A Landau-level droplet of seven spin-polarized fermions at L = 35 with V₁ repulsion: bounds from smaller clusters

Seven spin-polarized fermions in the plane are restricted to one Landau level, with orbitals of angular momentum 0, 1, 2, … and total angular momentum L = 35, which leaves 105 states. A pair of relative angular momentum m (odd) has the energy V_m = 1 at m = 1 and 0 beyond. Bound the least interaction energy E.

Bounds are rounded outwards (lower ones down, upper ones up), the certificate's constant down, and the first term of each S(x) up. Gaps come from the printed numbers.

The energy is Σ V_m n_m, where n_m ≥ 0 is the mean number of pairs with that m, so conditions on the n_m bound it from below. The m of the 21 pairs sum to 7/2 times the part of L that isn't in the centre of mass, so Σ m n_m ≤ 7·35/2 = 122.5, a mean m ≤ 35/6. That allows n₃ = 21, so it gives only E ≥ 0.

The guiding-centre structure factor at wave number √x is a mean square. Averaged over directions, that says S(x) = 3.5 exp(x/2) + Σ n_m L_m(x) ≥ 0, with Laguerre's L_m. With the first term rounded up, that optimum has S(1) ≈ 5.78 + 21·(−0.667) ≈ −8.2. Imposing it at 19 points up to x = 5 gives 0.36, at n₁ ≈ 0.367, n₃ ≈ 13.07, n₉ ≈ 0.149 and n₁₁ ≈ 7.42 (rounded afterwards). The rounded certificate is V_m ≥ 0.771 − 0.06353 m + 1.161 L_m(0.6) + 0.3446 L_m(1.5) for m = 1, 3, …, 35, so E ≥ 21·0.771 − 0.06353·122.5 − 1.161·4.73 − 0.3446·7.41 ≥ 0.36.

Clusters give another bound. Let e_k(M) be the least energy of k particles with angular momentum M. Any k of the seven have the same energy per pair as the whole, and a mean internal M ≤ 35(k − 1)/6, so the lower convex hull of e_k over all M ≤ 35 bounds that energy. Only M near the mean are listed, but the hull also takes in the others, bounded by diagonalization or by the hull for k − 1.
k = 3, mean M ≤ 35/3: the bound on e₃(9) is already 0, so there is no gain.
k = 4, mean M ≤ 35/2: for M = 13 to 22, e₄ ≥ 1.2918, 0.4567, 0.4567, 0.4567, 0.4567, 0, 0, 0, 0, 0. The hull rests on M = 14 and 18, so E ≥ (21/6)·[(1/8)·0.4567 + (7/8)·0] ≥ 0.19.
k = 5, mean M ≤ 70/3: for M = 19 to 28, e₅ ≥ 1.9021, 1.3352, 1.3352, 0.9918, 0.9918, 0.9918, 0.4191, 0.4191, 0.4191, 0.4191. The hull rests on M = 20 and 25, so E ≥ (21/10)·[(1/3)·1.3352 + (2/3)·0.4191] ≥ 1.52.
k = 6, mean M ≤ 175/6: for M = 25 to 34, e₆ ≥ 2.7586, 2.7586, 2.4902, 2.4902, 2.1856, 1.5481, 1.5481, 1.5481, 1.2347, 1.2347. The hull rests on M = 25 and 30, so E ≥ (21/15)·[(1/6)·2.7586 + (5/6)·1.5481] ≥ 2.44.

From above, the best single configuration, in the orbitals 2, 3, 4, 5, 6, 7, 8, has n₁, n₃, …, n₁₅ ≈ 4.73, 3.20, 3.46, 3.43, 2.91, 1.87, 1.02, 0.39 and, from all its unrounded n_m, E ≤ 4.73. Diagonalization gives 3.73, 5.68, 3.85, 2.38, 1.62, 1.25, 0.99, 0.78 and E ≤ 3.73.
bound | largest matrix | E ≥ | gap/3.73 | time
pairs | 1 | 0.00 | 100% | –
pairs and S(x) | 1 | 0.36 | 90% | 20 ms
k = 3 | 21 | 0.00 | 100% | 20 ms
k = 4 | 64 | 0.19 | 95% | 20 ms
k = 5 | 192 | 1.52 | 59% | 50 ms
k = 6 | 282 | 2.44 | 35% | 60 ms

For L = 32 to 37, the best of these methods, rerun at each L, put E in [3.29, 4.50], [3.01, 3.88], [2.73, 3.88], [2.44, 3.73], [2.16, 3.28], [2.00, 3.28].